Weighted clusters for the mixed-field Ising antiferromagnet on the maple-leaf lattice with the short diagonals of its hexagons, J = (1, 1, 1, 1), g = 6, h = 2.5

Spins 1/2 with Pauli matrices X, Y, Z sit on the infinite maple-leaf lattice with the short diagonals of its hexagons. Its 2D cell has six sites (A1 to A6), and A2(0,1) is A2 shifted by (0,1) cells. Each cell's 21 bonds form four symmetry classes:
class 1, J₁ = 1: A1–A2(0,1), A1–A5(−1,0), A2–A5(−1,−1), A3–A4(0,1), A3–A6(1,1), A4–A6(1,0) (making triangles)
class 2, J₂ = 1: A1–A4(−1,0), A2–A3(0,−1), A5–A6(1,1) (making dimers)
class 3, J₃ = 1: A1–A3, A1–A6, A2–A4, A2–A6, A3–A5, A4–A5 (making hexagons)
class 4, J₄ = 1: A1–A2, A1–A5, A2–A5, A3–A4, A3–A6, A4–A6 (short diagonals, making triangles)
H = Σ J ZᵢZⱼ − h Σ Xᵢ − g Σ Zᵢ counts each bond once, with g = 6 and h = 2.5. Bound the ground-state energy per site, e.

Bounds are rounded outwards (lower ones down, upper ones up). Gaps and percentages come from the printed numbers.

Let z₁, z₂, z₃, z₄ be the means of ⟨ZZ⟩ over each class, x that of ⟨X⟩ over the sites and m that of ⟨Z⟩ over the sites. Then e = z₁ + 0.5 z₂ + z₃ + z₄ − 2.5 x − 6m. A site's X term anticommutes with its half of its bonds plus its Z term, of norm 9.5. Their squares add, so e ≥ −√(2.5² + 9.5²) ≥ −9.8235.

Any state bounds e from above. These repeat a unit along the given cell vectors, perhaps with commuting or disjoint gates on top, so that interval arithmetic can evaluate them on the infinite lattice.
optimized unit | repeated by | e ≤
six unentangled spins | (1,0) (0,1) | −4.3402
six spins with 21 commuting gates exp(−iθSᶻSᶻ), one a bond, in local axes | (1,0) (0,1) | −4.4280
one 16-site and one 2-site cluster | (1,2) (1,−1) | −4.4045
one 13-site and one 11-site cluster joined by five 4-site and one 3-site gate | (2,4) (1,0) | −4.4303

For Anderson's cluster bound, spread one cell's total couplings, 6 for z₁, 3 for z₂, 6 for z₃, 6 for z₄, −15 for x and −36 for m, over the matching terms in a cluster, to make an operator W. Averaged over its symmetry copies, ⟨W⟩ = 6e in the ground state, so e ≥ λ/6 for its lowest eigenvalue λ. The weights can be tuned, and other terms added with weights that cancel over equivalent places, since neither changes that average. These are five of 35 clusters tried with tuned weights, each the best trade-off of bound and simplicity in its size range, except III, picked as a weaker contrast:
I, a class-2 bond with four of its ten neighbours: A1, A4(−1,0), A6, A5(−1,0), A2, A3(−1,0)
II, A1 with its seven neighbours: A1, A4(−1,0), A5(−1,0), A2(0,1), A3, A6, A2, A5
III, a class-2 bond with six of its ten neighbours: A1, A4(−1,0), A6, A5(−1,0), A2(0,1), A3(−1,−1), A3, A2(−1,0)
IV, A1 with its seven neighbours and three further sites: A1, A4(−1,0), A5(−1,0), A2(0,1), A3, A6, A2, A5, A4, A3(−1,−1), A5(−1,−1)
V, a class-4 triangle with nine of its twelve neighbours: A1, A2, A5, A3, A4, A6, A3(0,−1), A4(−1,0), A6(1,1), A1(1,0), A2(0,1), A5(−1,−1)

The table has certified lower bounds on e, with the number of free weights in brackets. The gap is from a row's best bound to the best trial state's energy, relative to that energy's magnitude, 4.4303.
cluster | sites | bonds by class | equal weights | tuned weights | added pair terms | added three-site terms | gap | seconds
I | 6 | 2+1+4+2 | −4.9903 | −4.5448 (5) | −4.5437 (9) | none free | 2.6% | 0.1
II | 8 | 4+2+5+4 | −5.0528 | −4.4751 (25) | −4.4653 (92) | not run | 0.79% | 2
III | 8 | 6+3+4+2 | −4.7271 | −4.5283 (10) | −4.5211 (31) | −4.5200 (81) | 2.0% | 1
IV | 11 | 7+3+8+6 | −4.8045 | −4.4605 (40) | −4.4486 (214) | not run | 0.41% | 51
V | 12 | 6+6+6+6 | −5.0093 | −4.4779 (2) | −4.4778 (3) | not run | 1.1% | 9
On IV, tuned weights close 92% of the gap from −4.8045 and added pair terms 3.2%. The 11 sites of IV beat the 12 of V by 0.0292.

Number the sites of V from 1 to 12. Each row's terms share its weight evenly.
for | terms | equal weight | mean in a ground state of that W | tuned weight
z₁ | 1–11, 2–12, 3–10, 4–9, 5–7, 6–8 | 6 | 0.193 | 6
z₂ | 1–8, 2–7, 3–9, 4–11, 5–10, 6–12 | 3 | 0.216 | 3
z₃ | 1–4, 1–6, 2–5, 2–6, 3–4, 3–5 | 6 | −0.157 | 6
z₄ | 1–2, 1–3, 2–3, 4–5, 4–6, 5–6 | 6 | −0.160 | 6
x | 1, 2, 3, 4, 5, 6 | −7.5 | 0.787 | −14.4
x | 7, 8, 9, 10, 11, 12 | −7.5 | 0.458 | −0.6
m | 1, 2, 3, 4, 5, 6 | −18 | 0.263 | −29.8
m | 7, 8, 9, 10, 11, 12 | −18 | 0.882 | −6.2
Equal weights let m be 0.263 on site 1 but 0.882 on the equivalent site 7. Tuning gives these two terms the weights −5.0 and −1.0, and both means become 0.540 in a mixture of the tuned W's lowest states. With these rounded weights, interval Cholesky factorization proves W ≥ −26.8670, so e ≥ −4.4779.

The best lower bound is the table's entry for IV with added pair terms, whose certificate isn't printed. So −4.4486 ≤ e ≤ −4.4303, which is 0.0901 to 0.1084 below the unentangled state's −4.3402.
uncertified mean | optimum of cluster IV | best trial state | difference × coefficient in e
z₁ | 0.2357 | 0.2641 | 0.0284
z₂ | 0.2362 | 0.2669 | 0.0154
z₃ | 0.2465 | 0.2636 | 0.0171
z₄ | 0.2354 | 0.2653 | 0.0299
x | 0.7902 | 0.7963 | −0.0153
m | 0.5514 | 0.5610 | −0.0576
The last column adds up to 0.0179, which differs from cluster IV's gap of 0.0183 owing to rounding.

Retuning cluster IV, without added terms, at other values of g gives these bounds, beside some of its uncertified means:
g | e ≥ | m
0 | −2.8274 | 0.00
2 | −3.0118 | 0.18
4 | −3.5555 | 0.36
8 | −5.7304 | 0.72
10 | −7.3013 | 0.84
14 | −10.9235 | 0.95
Used as a trial state at another g, the original ground state has energy e + (−m)(g − 6), which can't be below that row's bound. Since e ≤ −4.4303, g = 8 gives m ≤ (−5.7304 + 4.4303)/(−2) ≤ 0.651 and g = 4 gives m ≥ (−3.5555 + 4.4303)/2 ≥ 0.437.